Ground state of 23 particles with the Coulomb repulsion 1/r in a 2D harmonic trap

23 identical classical particles move in 2 dimensions, each with the energy U = ρ²/2 at distance ρ from the centre. Each of the 253 pairs adds v = 1/r, with r the straight-line distance. Enclose the lowest energy E₀ over all configurations.

Bounds are rounded outwards (lower ones down, upper ones up). Gaps come from the printed bounds.

The tangent in r² at r = 2.85 gives v ≥ 0.52631 − 0.0216r² (rounded outwards). As Σ_pairs r² ≤ 23 Σρ², each particle is left with U − 0.4968ρ² ≥ 0, and E₀ ≥ 133.1. A regular 23-gon at ρ = 2.29 has the distances 0.624, 1.236, 1.825, 2.38, 2.89, 3.347, 3.742, 4.067, 4.316, 4.484, 4.569. Unrounded, they give v = 1.60, 0.809, 0.548, 0.420, 0.346, 0.299, 0.267, 0.246, 0.232, 0.223, 0.219, with U = 2.6221, so E₀ ≤ 180.2.

The best of 600 numerical descents (one mirror line), with its particles grouped by ρ, and with distances and energies from the unrounded positions:
particles | ρ | azimuths φ (°) | nearest r | ΣU | Σv within
2 | 0.49 | 97 277 | 0.98 | 0.24002 | 1.02057
8 | 1.3 to 1.6 | 8 53 97 142 186 231 277 323 | 1.08 to 1.11 | 8.73326 | 15.18863
13 | 2.56 to 2.74 | 0 27 54 82 112 140 168 194 221 249 277 305 333 | 1.15 to 1.27 | 45.04713 | 27.48864
Pairs between rows add 11.09583 (1 with 2), 9.95737 (1 with 3), 43.28977 (2 with 3). The total, verified and rounded up, gives E₀ ≤ 162.0613.

Let K(x, x′) = Σ_m K_m(ρ, ρ′) cos m(φ − φ′). If each K_m is a positive semidefinite form in a few functions of ρ, then Σ_ij K, with i = j included, is a sum of squares. Subtracting it and sharing the one-body terms among the pairs gives E₀ ≥ 253 min [v − 2K(x, x′) + W(x) + W(x′)] with W = [U − K(x, x)]/22. With functions adapted to the trial configuration above, a semidefinite program picks K at sampled positions, and the minimum is then bounded rigorously on small cells, and far out by the growth of U. Its dual, the relaxed optimum, is a pair distribution that no configuration need have. The table gives its (uncertified) particle count and mean ρ in zones cut midway between the rows above. Gaps are relative to 23a|v′(a)| = 19.5, with a = 1.18 the median nearest distance.
functions for m = 0, 1, … | relaxed optimum | lower bound | gap | seconds
3 2 1 1 1 | 0.33 at 0.64, 15.32 at 1.54, 7.35 at 2.68 | 151.9 | 52% | 4.2
5 3 2 2 2 1 1 | 1.97 at 0.78, 6.66 at 1.33, 14.37 at 2.48 | 158.66 | 17% | 5.9
6 4 4 3 3 3 2 2 1 1 1 | 1.46 at 0.36, 8.44 at 1.42, 13.1 at 2.61 | 161.493 | 2.9% | 8.0
8 6 6 5 5 4 4 4 3 3 2 2 2 1 1 1 | 2.94 at 0.65, 7.67 at 1.58, 12.39 at 2.66 | 161.9663 | 0.49% | 13
10 9 8 8 7 7 6 6 5 5 5 4 4 3 3 2 2 2 2 1 1 1 | 2.5 at 0.58, 8.03 at 1.54, 12.47 at 2.65 | 162.0007 | 0.31% | 22

A harmonic costs nothing on a thin ring where its own sum vanishes. On the trial's largest row, the unrounded angles give Σ_ij cos m(φ − φ′) = 0.003, 0.07, 0.003, 6×10⁻⁵, 0.03, 0.01, 0.01, 0.07, 0.0009, 0.04, 1.99, 0.32, 161.72, 0.9 for m = 1 to 14. Of the best kernel's gap of 0.0606 (with shares from unrounded values), 16% is the trial's Σ_ij K, led by m = 0 (5%). Passing from sampled positions to whole cells loses 53%, and the rest is pairs above the minimum.

The number n of particles with ρ < 2.0625 is 10 in the trial and 10.53 in the best kernel's relaxed optimum. Once n is fixed, pairs with two, one or no particles there can have separate minima. For n = 10 a new kernel gives 45 × 0.6390264 + 130 × 0.6402726 + 78 × 0.6413568 ≥ 162.0174. One more kernel is made for n = 0 to 9 together and one for n = 11 to 23 together (80 s in all), and each n takes the best bound from any kernel, the earlier ones included:
n | E, at least
0 to 7 | 162.1734
8 | 162.1179
9 | 162.0614
10 | 162.0174
11 | 162.0171
12 | 162.0382
13 | 162.0595
14 to 23 | 162.0809
Bounds above 162.0613 rule out all but n = 10 to 13 for a ground state. In all, 162.0171 ≤ E₀ ≤ 162.0613, a gap of 0.23% against the tangent's 149%.